Choosing operators to bound an observable: 3 electrons in 3 orbitals of H₂B···H···CH₂CH=CH₂ with H1 1.56 Å from B and 1.21 Å from C5

The reacting complex H₂B···H···CH₂CH=CH₂, with H1 1.56 Å from B and 1.21 Å from C5, in a straight line. We keep 3 electrons in 3 localized ROHF/6-31G orbitals of the doublet, and freeze the other 28. Filled in the mean field: 1 = σ(H1–C5). Half filled: 2 = sp(B) − sp(C5). Empty: 3 = σ*(B–H1–C5).

Let a_p and b_p remove an up and a down electron from orbital p, and E_pq = a_p†a_q + b_p†b_q. Then H = Σ h_pq E_pq + ½ Σ (pq|rs) (E_pq E_rs − δ_qr E_ps) is defined by these rounded integrals, with h_pq = h_qp and (pq|rs) = (qp|rs) = (rs|pq). Any others are set to zero. That can drop small repulsion integrals. With that and the rounding, this H is only a model of the active space. Energies are in millihartree.
h11 = −1593, h22 = −999, h33 = −655, h12 = 16, h13 = 129, h23 = 85
(11|11) = 597, (11|22) = 394, (11|33) = 585, (22|22) = 429, (22|33) = 406, (33|33) = 617
(12|12) = 84, (13|13) = 134, (23|23) = 75
(11|12) = −58, (11|13) = −80, (11|23) = −61, (22|12) = 43, (22|13) = −16, (22|23) = 38, (33|12) = −40, (33|13) = −97, (33|23) = −50
(12|13) = −37, (12|23) = 67, (13|23) = −23

E₀ is the lowest energy of this finite-basis H for 3 electrons with total spin 1/2. ⟨H⟩ is linear in the moments γ_pq = ⟨E_pq⟩ and Γ(pq|rs) = ⟨E_pq E_rs⟩ − δ_qr γ_ps, the spin-free one- and two-electron reduced density matrices (RDMs). As H is real, we can take the state to be real, with γ_pq = γ_qp and Γ(pq|rs) = Γ(rs|pq) = Γ(qp|sr). Minimizing ⟨H⟩ over all values of the moments that meet a chosen set of necessary conditions is a semidefinite program, and gives a lower bound (the variational 2-RDM method, or bootstrap).

Our operators are the excitations E_pq, the triplet excitations M_pq = √6 b_p†a_q, the singlet pairs S_pq = b_q a_p + b_p a_q, the triplet pairs T_pq = √6 a_q a_p, the hole pairs S† and T†, and c_p = √2 a_p and c†. The square roots only clear fractions. Averaging a state over all directions of its spin leaves γ and Γ unchanged, so we always do so, for trial states too. Then γ and Γ determine the averages of our operators' products. Normal ordering gives
⟨E_pq†E_rs⟩ = δ_pr γ_qs + Γ(qp|rs)
⟨M_pq†M_rs⟩ = 3δ_pr γ_qs − Γ(qp|rs) − 2Γ(qs|rp)
⟨S_pq†S_rs⟩ = Γ(pr|qs) + Γ(ps|qr)
For holes, add 2δ_pq w_rs + 2δ_rs w_pq − δ_ps w_rq − δ_rq w_ps to each Γ(pq|rs), where w = δ − γ.

The N-representability conditions that we impose are:
- Sum rules, two for the number of electrons and one for the total spin: Σ γ_pp = 3, Σ_r Γ(pq|rr) = 2γ_pq and Σ Γ(pq|qp) = 0.
- Box bounds: 0 ≤ γ_pp ≤ 2, 0 ≤ Γ(pp|qq) ≤ 4, and any other γ is within ±1 and Γ within ±2.
- ⟨A†A⟩ ≥ 0 for each single operator A above.
- The square O†O has ⟨O†O⟩ ≥ 0 for every real combination O of the operators in a chosen basis, so that their moment matrix ⟨A†B⟩ is positive semidefinite. It has a block for each type of operator, and the constant 1 counts as type E. Complete blocks give the P (S, T), Q (S†, T†) and G (E, M) conditions.

This H is small enough to diagonalize, so we do that first. To make a trial state, we take the main kets of the exact lowest state, and optimize and round their amplitudes. This trial state, which we don't normalize, gives an upper bound. In its kets, pq creates the singlet pair a_p†b_q† + a_q†b_p†, pp creates a_p†b_p†, and a lone p creates a_p†.
ψ = 200|11 2⟩ − 15|33 2⟩ + 14|23 1⟩ + 7|13 2⟩ − 5|22 3⟩ − 3|33 1⟩
Its energy is U ≈ −2902.422, and its correlation energy, counted from its first ket, is 18.4. The orbitals hold 1.98, 1.00 and 0.02 electrons. By the gap we mean U minus the lower bound, and by a gain or loss a rise or fall of the lower bound. We also solve with complete blocks beforehand, and use that bound and E₀ to judge our progress and decide when to stop.

We want to bound X = 0.5Γ(33|33) in the lowest state with this number and spin. It is the probability that orbital 3 holds two electrons, and is 0.0058 in ψ. That lowest state has ⟨H⟩ ≤ U, so we add that to the conditions, and find the least and the greatest X that they allow. We start from 6 operators, and add 7 by a greedy search for the energy's bound. That gives this basis:
Complete blocks: S
Block E: all but the constant, E23 and E33

We first find the interval that complete blocks allow, so that we can stop if ours gets nearly as narrow. At each step we look for single operators or groups of up to three that would rule out the solution at either end, and shortlist them by cheap estimates that use ψ. We try each candidate by solving for both ends again, and keep the one that narrows the interval most per operator. Those that we show or work through are picked afterwards: the winner, the best for each end and for the energy, and a sample that favours the better ones. We give each with the lowest eigenvalue that its block would have at each end's solution, and with what it would gain for the energy's own lower bound. The ends are rounded outwards, and their rises and falls follow from the rounded ends. Choices are made before rounding, and ties or very near ties are broken arbitrarily. Gains, losses and computed bounds follow from the rounded gaps, so a very small gain or loss shows as zero. Moments, matrix entries, weights and other diagnostics are each rounded from unrounded values, so they can disagree in the last digits, or show as zero when small. Numbers are computed in floating point unless they are called proved. Proved bounds are also rounded outwards, and the proof rounds U up. By the minimizer we mean the optimal moments, taken near their analytic centre if they aren't unique.

Step 1. Now 0.0000 ≤ X ≤ 0.0328, and the gap is 12.34. We try 9 candidates, and show 8.
The solution with the greatest X has Γ(13|32) = 0.44 (0.00 in ψ; coefficient −46 in ⟨H⟩, counting every term with this moment), γ33 = 0.07, Γ(13|31) = 0.00 and Γ(23|32) = −0.03. For O = E13 − E23,
⟨O†O⟩ = [γ33 + Γ(13|31)] + [γ33 + Γ(23|32)] − 2Γ(13|32) = 0.07 + 0.04 − 0.88 = −0.77, against 0.036 in ψ.
add | eigenvalue at the least X | at the greatest | rise of the least X | fall of the greatest | gain for the energy
1 | −0.22 | −0.14 | 0.0001 | 0.0014 | 2.89
E23 | −0.61 | −0.43 | 0.0009 | 0.0061 | 5.46
E33 | −0.75 | −0.46 | 0.0001 | 0.0014 | 2.89
M11, M12 | −1.1 | −0.76 | 0.0001 | 0.0012 | 2.63
M12, M33 | −0.57 | −0.42 | 0.0001 | 0.0014 | 2.79
M13, M23 | −0.59 | −0.26 | 0.0001 | 0.0006 | 2.44
S11†, S22† | −0.20 | −0.15 | 0.0001 | 0.0027 | 2.23
T13, T23 | −1.2 | −0.82 | 0.0001 | 0.0012 | 2.80
We keep E23, which moves an electron from σ*(B–H1–C5) to sp(B) − sp(C5).

Step 2. Now 0.0009 ≤ X ≤ 0.0267, and the gap is 6.88. We try 8 candidates.
The solution with the greatest X has Γ(13|13) = −0.318 (−0.15 in ψ; coefficient 134 in ⟨H⟩), γ11 = 1.94, γ33 = 0.053, Γ(11|33) = 0.017 and Γ(13|31) = 0.001. For O = M13 − 0.16 M31,
⟨O†O⟩ = [3γ33 − 2Γ(11|33) − Γ(13|31)] + 0.0256[3γ11 − 2Γ(11|33) − Γ(13|31)] + 0.96Γ(13|13) = 0.124 + 0.148 − 0.305 = −0.033, against 0.060 in ψ.
add | at the least | at the greatest | rise | fall | energy
1 | −0.00069 | −0.0048 | 0.0001 | 0.0008 | 0.12
E33 | −0.0012 | −0.0080 | 0.0001 | 0.0008 | 0.12
M13, M22, M31 | −0.0035 | −0.051 | 0.0001 | 0.0032 | 1.92
M13, M31 | 0.0067 | −0.032 | 0.0000 | 0.0014 | 0.67
S11†, S22† | −0.15 | −0.14 | 0.0009 | 0.0023 | 2.27
S11†, S23† | −0.011 | 0.032 | 0.0002 | 0.0000 | 0.03
S11†, S33† | −0.0038 | −0.064 | 0.0001 | 0.0023 | 0.99
S13†, S22† | −0.0049 | −0.00050 | 0.0002 | 0.0000 | 0.18
We keep S11† and S22†.

Step 3. Now 0.0018 ≤ X ≤ 0.0244, and the gap is 4.61. We try 13 candidates, and show 10.
The solution with the greatest X has Γ(13|13) = −0.31 (−0.15 in ψ; coefficient 134 in ⟨H⟩) and Γ(11|11) = 1.93 (1.97 in ψ). For A = S11† and B = S33†,
⟨A†A⟩ = 4 − 4γ11 + 2Γ(11|11) = 0.059
⟨A†B⟩ = 2Γ(13|13) = −0.61, ⟨B†B⟩ = 4 − 4γ33 + 2Γ(33|33) = 3.90
So O = A + 0.2B has ⟨O†O⟩ = −0.029, against 0.064 in ψ.
add | at the least | at the greatest | rise | fall | energy
1 | −0.0020 | −0.0077 | 0.0004 | 0.0018 | 0.63
E33 | −0.0048 | −0.016 | 0.0004 | 0.0018 | 0.63
M13, M21, M22 | −0.000064 | 0.091 | 0.0000 | 0.0000 | 0.00
M13, M21, M31 | 0.0059 | −0.027 | 0.0000 | 0.0012 | 0.17
M13, M31 | 0.012 | −0.019 | 0.0000 | 0.0006 | 0.03
S12† | −0.012 | −0.023 | 0.0005 | 0.0021 | 0.72
S13† | −0.0012 | −0.0013 | 0.0000 | 0.0001 | 0.02
S23† | −0.021 | −0.043 | 0.0004 | 0.0014 | 0.48
S23†, S33† | −0.025 | −0.067 | 0.0004 | 0.0019 | 0.59
S33† | −0.0073 | −0.037 | 0.0001 | 0.0010 | 0.20
We keep S12†, which puts a singlet pair into σ(H1–C5) and sp(B) − sp(C5).

Step 4. Now 0.0023 ≤ X ≤ 0.0223, and the gap is 3.89. We try 9 candidates.
The solution with the greatest X has γ12 = 0.015 (0.004 in ψ; coefficient 32 in ⟨H⟩) and Γ(11|22) = 1.957 (1.980 in ψ). For A = S22†, B = S12† and C = S23†,
⟨A†A⟩ = 4 − 4γ22 + 2Γ(22|22) = 0.0021
⟨A†B⟩ = −2γ12 + 2Γ(12|22) = −0.0043, ⟨B†B⟩ = 2 − γ11 − γ22 + Γ(11|22) + Γ(12|21) = 0.0214
⟨A†C⟩ = −2γ23 + 2Γ(22|23) = −0.010, ⟨B†C⟩ = −γ13 + Γ(12|23) + Γ(13|22) = −0.135, ⟨C†C⟩ = 2 − γ22 − γ33 + Γ(22|33) + Γ(23|32) = 0.98
So O = A + 0.9B + 0.14C has ⟨O†O⟩ = −0.0059, against 0.0027 in ψ.
add | at the least | at the greatest | rise | fall | energy
1 | −0.0010 | −0.0019 | 0.0002 | 0.0004 | 0.20
E33 | −0.0020 | −0.0032 | 0.0002 | 0.0004 | 0.20
M12, M33 | 0.012 | −0.0013 | 0.0000 | 0.0001 | 0.00
M13, M22, M31 | 0.0022 | −0.020 | 0.0000 | 0.0016 | 0.45
M23, M33 | 0.0058 | −0.010 | 0.0000 | 0.0008 | 0.05
S13† | −0.00040 | −0.00021 | 0.0000 | 0.0000 | 0.03
S23† | −0.0029 | −0.0035 | 0.0001 | 0.0002 | 0.18
S33† | −0.00020 | −0.010 | 0.0000 | 0.0002 | 0.04
T12†, T13† | 0.0047 | −0.0057 | 0.0000 | 0.0002 | 0.06
We keep the constant.

Step 5. Now 0.0025 ≤ X ≤ 0.0219, and the gap is 3.69. We try 8 candidates, and show 6.
The solution with the greatest X has Γ(33|33) = 0.044 (0.012 in ψ). For A = M33 and B = M23,
⟨A†A⟩ = 3γ33 − 3Γ(33|33) = 0
⟨A†B⟩ = −3Γ(23|33) = 0.023, ⟨B†B⟩ = 3γ33 − 2Γ(22|33) − Γ(23|32) = 0.07
So O = A − 0.3B has ⟨O†O⟩ = −0.0075, against 0.019 in ψ.
add | at the least | at the greatest | rise | fall | energy
M13, M22, M31 | −0.0016 | −0.020 | 0.0000 | 0.0019 | 0.56
M23, M33 | 0.0080 | −0.0074 | 0.0000 | 0.0006 | 0.02
S23† | −0.000059 | −0.000013 | 0.0000 | 0.0000 | 0.00
S23†, S33† | −0.0057 | −0.014 | 0.0001 | 0.0005 | 0.20
S33† | −0.0033 | −0.011 | 0.0000 | 0.0005 | 0.12
T12†, T13† | 0.0064 | −0.0049 | 0.0000 | 0.0002 | 0.04
We keep M13, M22 and M31.

Step 6. Now 0.0025 ≤ X ≤ 0.0200, and the gap is 3.13. We try 14 candidates, and show 8.
The solution with the greatest X has Γ(13|13) = −0.26 (−0.15 in ψ; coefficient 134 in ⟨H⟩). For A = M13, B = M31, C = M22 and D = M21,
⟨A†A⟩ = 3γ33 − 2Γ(11|33) − Γ(13|31) = 0.1190
⟨A†B⟩ = −3Γ(13|13) = 0.777, ⟨B†B⟩ = 3γ11 − 2Γ(11|33) − Γ(13|31) = 5.88
⟨A†C⟩ = −2Γ(12|23) − Γ(13|22) = 0.254, ⟨B†C⟩ = −2Γ(12|23) − Γ(13|22) = 0.25, ⟨C†C⟩ = 3γ22 − 3Γ(22|22) = 3.00
⟨A†D⟩ = −3Γ(12|13) = −0.167, ⟨B†D⟩ = −2Γ(11|23) − Γ(12|31) = −0.01, ⟨C†D⟩ = 3γ12 − 3Γ(12|22) = 0.00, ⟨D†D⟩ = 3γ11 − 2Γ(11|22) − Γ(12|21) = 2.94
So O = A − 0.13B − 0.07C + 0.06D has ⟨O†O⟩ = −0.0093, against 0.024 in ψ.
add | at the least | at the greatest | rise | fall | energy
M11 | −0.00029 | −0.0014 | 0.0000 | 0.0001 | 0.03
M12, M23, M33 | −0.0011 | −0.023 | 0.0000 | 0.0020 | 0.13
M21 | −0.0029 | −0.0091 | 0.0002 | 0.0015 | 0.84
M23, M33 | −0.00079 | −0.021 | 0.0000 | 0.0017 | 0.09
M32 | −0.00012 | −0.0064 | 0.0000 | 0.0006 | 0.11
S13† | −0.00022 | −0.00024 | 0.0000 | 0.0001 | 0.01
S33† | −0.0016 | −0.0054 | 0.0000 | 0.0004 | 0.14
T12†, T13† | 0.0057 | −0.011 | 0.0000 | 0.0006 | 0.05
We keep M21, which moves an electron from σ(H1–C5) to sp(B) − sp(C5) and flips its spin.

Step 7. Now 0.0027 ≤ X ≤ 0.0185, and the gap is 2.290. We try 15 candidates, and show 7.
The solution with the greatest X has Γ(13|13) = −0.24 (−0.15 in ψ; coefficient 134 in ⟨H⟩). For A = M13, B = M31, C = M22 and D = M32,
⟨A†A⟩ = 3γ33 − 2Γ(11|33) − Γ(13|31) = 0.1076
⟨A†B⟩ = −3Γ(13|13) = 0.714, ⟨B†B⟩ = 3γ11 − 2Γ(11|33) − Γ(13|31) = 5.89
⟨A†C⟩ = −2Γ(12|23) − Γ(13|22) = 0.263, ⟨B†C⟩ = −2Γ(12|23) − Γ(13|22) = 0.26, ⟨C†C⟩ = 3γ22 − 3Γ(22|22) = 3.00
⟨A†D⟩ = −3Γ(13|23) = −0.182, ⟨B†D⟩ = 3γ12 − 2Γ(12|33) − Γ(13|32) = 0.04, ⟨C†D⟩ = −3Γ(22|23) = 0.01, ⟨D†D⟩ = 3γ22 − 2Γ(22|33) − Γ(23|32) = 2.95
So O = A − 0.12B − 0.1C + 0.06D has ⟨O†O⟩ = −0.0072, against 0.025 in ψ.
add | at the least | at the greatest | rise | fall | energy
M11, M12, M32 | −0.0015 | −0.014 | 0.0002 | 0.0024 | 0.737
M12, M23, M32 | −0.0010 | −0.016 | 0.0002 | 0.0022 | 0.667
M23 | −0.00017 | −0.0042 | 0.0001 | 0.0012 | 0.381
M23, M33 | −0.00017 | −0.022 | 0.0001 | 0.0018 | 0.413
M32 | −0.00036 | −0.012 | 0.0001 | 0.0016 | 0.549
S13† | −0.00073 | −0.00060 | 0.0001 | 0.0001 | 0.032
S33† | −0.0018 | −0.0049 | 0.0001 | 0.0003 | 0.095
We keep M32, which moves an electron from sp(B) − sp(C5) to σ*(B–H1–C5) and flips its spin.

Step 8. Now 0.00283 ≤ X ≤ 0.01681, and the gap is 1.741. We try 10 candidates, and show 7.
The solution with the greatest X has Γ(12|12) = −0.008 (0.000 in ψ; coefficient 84 in ⟨H⟩) and Γ(13|13) = −0.23 (−0.15 in ψ; coefficient 134 in ⟨H⟩). For A = S22†, B = S11† and C = S33†,
⟨A†A⟩ = 4 − 4γ22 + 2Γ(22|22) = 0.006
⟨A†B⟩ = 2Γ(12|12) = −0.016, ⟨B†B⟩ = 4 − 4γ11 + 2Γ(11|11) = 0.061
⟨A†C⟩ = 2Γ(23|23) = 0.00, ⟨B†C⟩ = 2Γ(13|13) = −0.45, ⟨C†C⟩ = 4 − 4γ33 + 2Γ(33|33) = 3.93
So O = A + 0.9B + 0.1C has ⟨O†O⟩ = −0.015, against 0.0071 in ψ.
add | at the least | at the greatest | rise | fall | energy
M11 | −0.000029 | −0.0043 | 0.00000 | 0.00028 | 0.145
M11, M12 | −0.0012 | −0.0065 | 0.00012 | 0.00078 | 0.188
M11, M12, M33 | −0.0014 | −0.0071 | 0.00014 | 0.00092 | 0.189
M12 | −0.00041 | −0.0014 | 0.00005 | 0.00038 | 0.016
M23 | −0.00015 | −0.00071 | 0.00002 | 0.00023 | 0.075
S23† | −0.00093 | −0.00043 | 0.00012 | 0.00003 | 0.118
S33† | −0.0019 | −0.0094 | 0.00006 | 0.00060 | 0.111
We keep S33†, which puts a singlet pair into σ*(B–H1–C5).

Step 9. Now 0.00289 ≤ X ≤ 0.01621, and the gap is 1.630. We try 11 candidates, and show 7.
The solution with the greatest X has Γ(33|33) = 0.032 (0.012 in ψ). For A = M33 and B = M23,
⟨A†A⟩ = 3γ33 − 3Γ(33|33) = 0
⟨A†B⟩ = −3Γ(23|33) = 0.017, ⟨B†B⟩ = 3γ33 − 2Γ(22|33) − Γ(23|32) = 0.050
So O = A − 0.3B has ⟨O†O⟩ = −0.0057, against 0.019 in ψ.
add | at the least | at the greatest | rise | fall | energy
M11, M12 | −0.0010 | −0.0071 | 0.00011 | 0.00061 | 0.165
M11, M12, M23 | −0.0012 | −0.0083 | 0.00017 | 0.00107 | 0.244
M11, M12, M33 | −0.0011 | −0.0072 | 0.00013 | 0.00070 | 0.166
M23 | −0.00013 | −0.00084 | 0.00002 | 0.00028 | 0.071
M23, M33 | −0.00013 | −0.0058 | 0.00002 | 0.00051 | 0.072
S13† | −0.0011 | −0.0024 | 0.00014 | 0.00015 | 0.146
S23† | −0.0012 | −0.0037 | 0.00011 | 0.00024 | 0.129
We keep M11, M12 and M23.

Step 10. Now 0.00306 ≤ X ≤ 0.01514, and the gap is 1.386. We try 3 candidates.
The solution with the least X has Γ(12|31) = 0.011 (0.000 in ψ; coefficient −74 in ⟨H⟩) and γ23 = −0.013 (−0.003 in ψ; coefficient 170 in ⟨H⟩). For A = S13† and B = S12†,
⟨A†A⟩ = 2 − γ11 − γ33 + Γ(11|33) + Γ(13|31) = 0.0001
⟨A†B⟩ = −γ23 + Γ(11|23) + Γ(12|31) = 0.0032, ⟨B†B⟩ = 2 − γ11 − γ22 + Γ(11|22) + Γ(12|21) = 0.012
So O = A − 0.3B has ⟨O†O⟩ = −0.00074, against 0.0010 in ψ.
add | at the least | at the greatest | rise | fall | energy
M33 | −0.000023 | −0.0066 | 0.00000 | 0.00051 | 0.006
S13† | −0.0012 | −0.00075 | 0.00015 | 0.00010 | 0.186
S23† | −0.0010 | −0.0025 | 0.00007 | 0.00009 | 0.035
We keep M33, which flips the spin in σ*(B–H1–C5).

We have added 15 operators. We stop here, because little is left to gain in this way. A greedy search for the energy's bound, in which we allow larger groups, would have added E23, M11, M12, M13, M21, M22, M23, M31, M32, S11†, S12†, S13†, S22†, S23† and S33† instead.
basis | least X | greatest X | energy's gap
chosen for X | 0.0030 | 0.0147 | 1.380
chosen for the energy | 0.0033 | 0.0151 | 1.145
complete | 0.0034 | 0.0144 | 1.137

For a proof, we bound H + fX from below with our basis, where 1/|f| is about the multiplier of the energy condition at each end. The certificates, rounded to rational numbers and verified in exact arithmetic, prove that in every state with this number and spin:
⟨H⟩ + 860X ≥ −2899.79, so ⟨H⟩ ≤ −2902.42 gives X ≥ 0.0030.
⟨H⟩ − 350X ≥ −2907.55, so ⟨H⟩ ≤ −2902.42 gives X ≤ 0.0147.
So we have proved 0.0030 ≤ X ≤ 0.0147 in the lowest state of this H with this number and spin. The exact state from our earlier diagonalization has X ≈ 0.0055.